Casimir bounds for Fe₁₂ as a polyhedron of 8 triangles and 6 quadrilaterals

All 12 sites are Fe³⁺ (s = 5/2). H = Σ J Sᵢ·Sⱼ over 24 bonds (model values, cm⁻¹):
J = 20 on 1–6, 2–5, 3–4, 4–10, 5–9, 6–7
J = 10 on the path 7–8–…–12, 1–2, 1–3, 2–3, 4–5, 4–6, 5–6, 7–9, 7–10, 7–12, 8–11, 8–12, 9–11, 10–12
Bound E₀, the lowest of its 2.2×10⁹ energies, by splitting H into solvable pieces.

Bounds are rounded outwards (lower ones down, upper ones up). Gaps, the slack and its shares come from the printed numbers.

If H is a sum of pieces, E₀ is at least the sum of their lowest eigenvalues. S(A) sums the spins on the sites A, so S(A)² = Σ s(s+1) + 2Σ Sᵢ·Sⱼ. Two such spins of sizes a and b, coupled to c (written a ⊗ b → c), have S(A)·S(B) = [c(c+1) − a(a+1) − b(b+1)]/2. Images are under the 6 symmetries generated by (2 3)(4 5)(8 12)(9 10) and (1 2)(5 6)(7 9)(11 12).

Minimizing each bond, E₀ ≥ −18×10×(5/2)×(5/2 + 1) − 6×20×(5/2)×(5/2 + 1) = −2625. That would need S₇·S(6,8,9,10,12) = −5×8.75 = −43.75, below its minimum −33.75.

A star is a site with some of its neighbours. A linear program shares the couplings among stars:
  5 S₇·S(6,8,9,10,12) ≥ −5×(5/2)×(25/2 + 1) = −168.75; likewise S₉·S(5,7,8,10,11) and S₁₀·S(4,7,9,11,12)
  5 S₄·S(3,5,6,10) ≥ −5×(5/2)×(10 + 1) = −137.5; likewise S₅·S(2,4,6,9) and S₆·S(1,4,5,7)
  5 S₈·S(7,9,11,12) ≥ −5×(5/2)×(10 + 1) = −137.5; likewise S₁₁·S(8,9,10,12) and S₁₂·S(7,8,10,11)
  5 S₁·S(2,3,6) ≥ −5×(5/2)×(15/2 + 1) = −106.25; likewise S₂·S(1,3,5) and S₃·S(1,2,4)
  10 S₄·S(3,10) ≥ −10×(5/2)×(5 + 1) = −150; likewise S₅·S(2,9) and S₆·S(1,7)
Pairs in several pieces get their full J: 2×5 = 10 on 1–2, 4–5, 7–8, 7–9, 8–11; 10 + 2×5 = 20 on 1–6, 4–10 (and pairs equivalent by symmetry). So E₀ ≥ −3×168.75 − 3×137.5 − 3×137.5 − 3×106.25 − 3×150 = −2100. No weights do better: ⟨Sᵢ·Sⱼ⟩ = −7.5 on 1–2, 1–3, 2–3, 8–11, 8–12, 11–12; −6.25 on 1–6, 2–5, 3–4, 4–5, 4–6, 5–6, 7–8, 7–9, 7–10, 7–12, 8–9, 9–10, 9–11, 10–11, 10–12; −8.75 on 4–10, 5–9, 6–7 obeys all such inequalities at this energy. But it makes S(1,2,3)² = 26.25 + 2×(−3×7.5) = −18.75, below its minimum 0.75.

Adding triangles:
  5 S(1,2,3)² ≥ 5×(1/2)×(3/2) = 3.75
  20 S₄·S(3,10) ≥ −20×(5/2)×(5 + 1) = −300; likewise S₅·S(2,9) and S₆·S(1,7)
  5 S(4,5,6)² ≥ 5×(1/2)×(3/2) = 3.75
  5 S(7,8,9)² ≥ 5×(1/2)×(3/2) = 3.75; likewise S(7,10,12)² and S(9,10,11)²
  5 S(8,11,12)² ≥ 5×(1/2)×(3/2) = 3.75
Subtract the squares' s(s+1) terms, 90×8.75 = 787.5. So E₀ ≥ 3.75 − 3×300 + 3.75 + 3×3.75 + 3.75 − 787.5 = −1665. Bicliques such as S(7,11)·S(8,9,10,12) gain nothing.

S(A)², S(B)² and S(A)·S(B) commute, so mixed pieces are solvable too, bonded or not:
  −(17/10) S(1,2,3)·S(4,5,6) + (2/5) S(1,2,3)² + 5 S(4,5,6)² is least at 1/2 ⊗ 1/2 → 1: −(17/10)×(1/4) + (2/5)×(3/4) + 5×(3/4) = 29/8
  −(17/20) S₄·S(7,9,10,11,12) + (3/10) S(7,9,10,11,12)² is least at 5/2 ⊗ 7/2 → 6: −(17/20)×(35/4) + (3/10)×(63/4) = −217/80 [3 images]
  (29/10) S₇·S(6,8,9,10,12) + (17/40) S(6,8,9,10,12)² is least at 5/2 ⊗ 17/2 → 6: (29/10)×(−95/4) + (17/40)×(323/4) = −5529/160 [3 images]
  (7/2) S₈·S(7,9,11,12) + (31/40) S(7,9,11,12)² is least at 5/2 ⊗ 5 → 5/2: (7/2)×(−15) + (31/40)×30 = −117/4 [3 images]
  (15/4) S₁·S(2,3,6) + (17/20) S(2,3,6)² is least at 5/2 ⊗ 11/2 → 3: (15/4)×(−65/4) + (17/20)×(143/4) = −611/20 [3 images]
  (359/20) S₄·S(3,10) ≥ −(359/20)×(5/2)×(5 + 1) = −1077/4; likewise S₅·S(2,9) and S₆·S(1,7)
  −6 S₇·S₁₁ ≥ −6×(5/2)×(5/2) = −75/2; likewise S₈·S₁₀ and S₉·S₁₂
Pairs in several pieces get their full J: 2×15/4 + 17/10 + 4/5 = 10 on 1–2; 17/10 − 17/10 = 0 on 1–4; 359/20 + 15/4 − 17/10 = 20 on 1–6; 17/20 − 17/20 = 0 on 4–7, 4–11; 359/20 + 29/10 − 17/20 = 20 on 4–10; 7/2 + 29/10 + 31/20 + 17/20 + 2×3/5 = 10 on 7–8; 2×29/10 + 31/20 + 17/20 + 3×3/5 = 10 on 7–9; 2×31/20 + 2×17/20 + 2×3/5 − 6 = 0 on 7–11; 2×7/2 + 31/20 + 17/20 + 3/5 = 10 on 8–11 (and pairs equivalent by symmetry). Subtract the squares' s(s+1) terms, (1761/40)×(35/4) = 12327/32. So E₀ ≥ 29/8 − 3×217/80 − 3×5529/160 − 3×117/4 − 3×611/20 − 3×1077/4 − 3×75/2 − 12327/32 = −31861/20.

Any state's mean energy bounds E₀ from above. A collinear state with 3, 5, 6, 8, 10 down frustrates 1–2, 5–6, 7–9, 7–12, 9–11, 11–12 and gives −6×125 − 12×62.5 + 6×62.5 = −1125. In a coupled state Sᵢ acts as gᵢS(A) (projection theorem), with g = 1 at first. Joining A to B adds the energy K times the product S(A)·S(B), where K = Σ J gᵢgⱼ over the bonds between them:
  Align S(1,7,11) to 15/2: g = 1/3.
  Align S(2,9,12) to 15/2: g = 1/3.
  Align S(3,8,10) to 15/2: g = 1/3.
  S(2,9,12) with S₅, 15/2 ⊗ 5/2 → 5: product (30 − 63.75 − 8.75)/2 = −21.25, K = 2×20×(1/3) = 40/3, energy −850/3; g scales by (63.75 − 21.25)/30 = 17/12 and −5/12.
  S(1,7,11) with S₆, 15/2 ⊗ 5/2 → 5: product (30 − 63.75 − 8.75)/2 = −21.25, K = 2×20×(1/3) = 40/3, energy −850/3; g scales by (63.75 − 21.25)/30 = 17/12 and −5/12.
  S(3,8,10) with S₄, 15/2 ⊗ 5/2 → 5: product (30 − 63.75 − 8.75)/2 = −21.25, K = 2×20×(1/3) = 40/3, energy −850/3; g scales by (63.75 − 21.25)/30 = 17/12 and −5/12.
  S(1,6,7,11) with S(3,4,8,10), 5 ⊗ 5 → 5: product (30 − 30 − 30)/2 = −15, K = 5×10×(17/36)×(17/36) + 10×(−5/12)×(−5/12) = 4175/324, energy −20875/108; g scales by 1/2 and 1/2.
  S(1,3,4,6,7,8,10,11) with S(2,5,9,12), 5 ⊗ 5 → 0: product (0 − 30 − 30)/2 = −30, K = 10×10×(17/72)×(17/36) + 2×10×(−5/12)×(−5/24) = 4175/324, energy −20875/54.
So E₀ ≤ −3×850/3 − 20875/108 − 20875/54 = −51475/36, with S = 0.

method | certified E₀ | relative gap to −1491.5
24 bonds | ≥ −2625.0 | 76%
+ 156 stars | ≥ −2100.0 | 41%
+ 10 triangles | ≥ −1665.0 | 12%
+ 36 bicliques | ≥ −1665.0 | 12%
19 pieces as above | ≥ −1593.1 | 6.8%
best mixed pieces found on pairs, ≤ 6 connected sites, stars or bicliques (0.2 s) | ≥ −1571.2 | 5.3%
SDP, ⟨O†O⟩ ≥ 0 for O linear in the spins (16 moments, <0.1 s) | ≥ −1837.6 | 23%
SDP, O quadratic (426 moments, 0.4 s) | ≥ −1502.7 | 0.75%
collinear | ≤ −1125.0 | 25%
coupled | ≤ −1429.8 | 4.1%
matrix-product state (80 multiplets kept, S = 0, 3 s) | ≤ −1491.5 | 0

Uncertified ⟨Sᵢ·Sⱼ⟩, averaged over images, in the matrix-product state (coupled state in brackets): −3.56 (−3.34) on 1–2, −7.39 (−7.08) on 1–6, −3.16 (−2.60) on 4–5, −7.07 (−7.08) on 4–10, −3.45 (−3.34) on 7–8, −3.35 (−3.34) on 7–9, −3.82 (−3.34) on 8–11. The last split's slack, −1491.5 + 1593.05 = 101.55, divides among its pieces by how far their means in that state (from unrounded correlations) exceed their minima:
piece | mean | minimum | share with images
−1.7 S(1,2,3)·S(4,5,6) + 0.4 S(1,2,3)² + 5 S(4,5,6)² | 45 | 3.625 | 41%
17.95 S₄·S(3,10) | −259.6 | −269.25 | 29%
3.75 S₁·S(2,3,6) + 0.85 S(2,3,6)² | −27.8 | −30.55 | 8%
−0.85 S₄·S(7,9,10,11,12) + 0.3 S(7,9,10,11,12)² | −0.1 | −2.7125 | 8%
3.5 S₈·S(7,9,11,12) + 0.775 S(7,9,11,12)² | −26.9 | −29.25 | 7%
2.9 S₇·S(6,8,9,10,12) + 0.425 S(6,8,9,10,12)² | −33.2 | −5529/160 | 4%
−6 S₇·S₁₁ | −36.2 | −37.5 | 4%
Rounding makes the shares total 101%.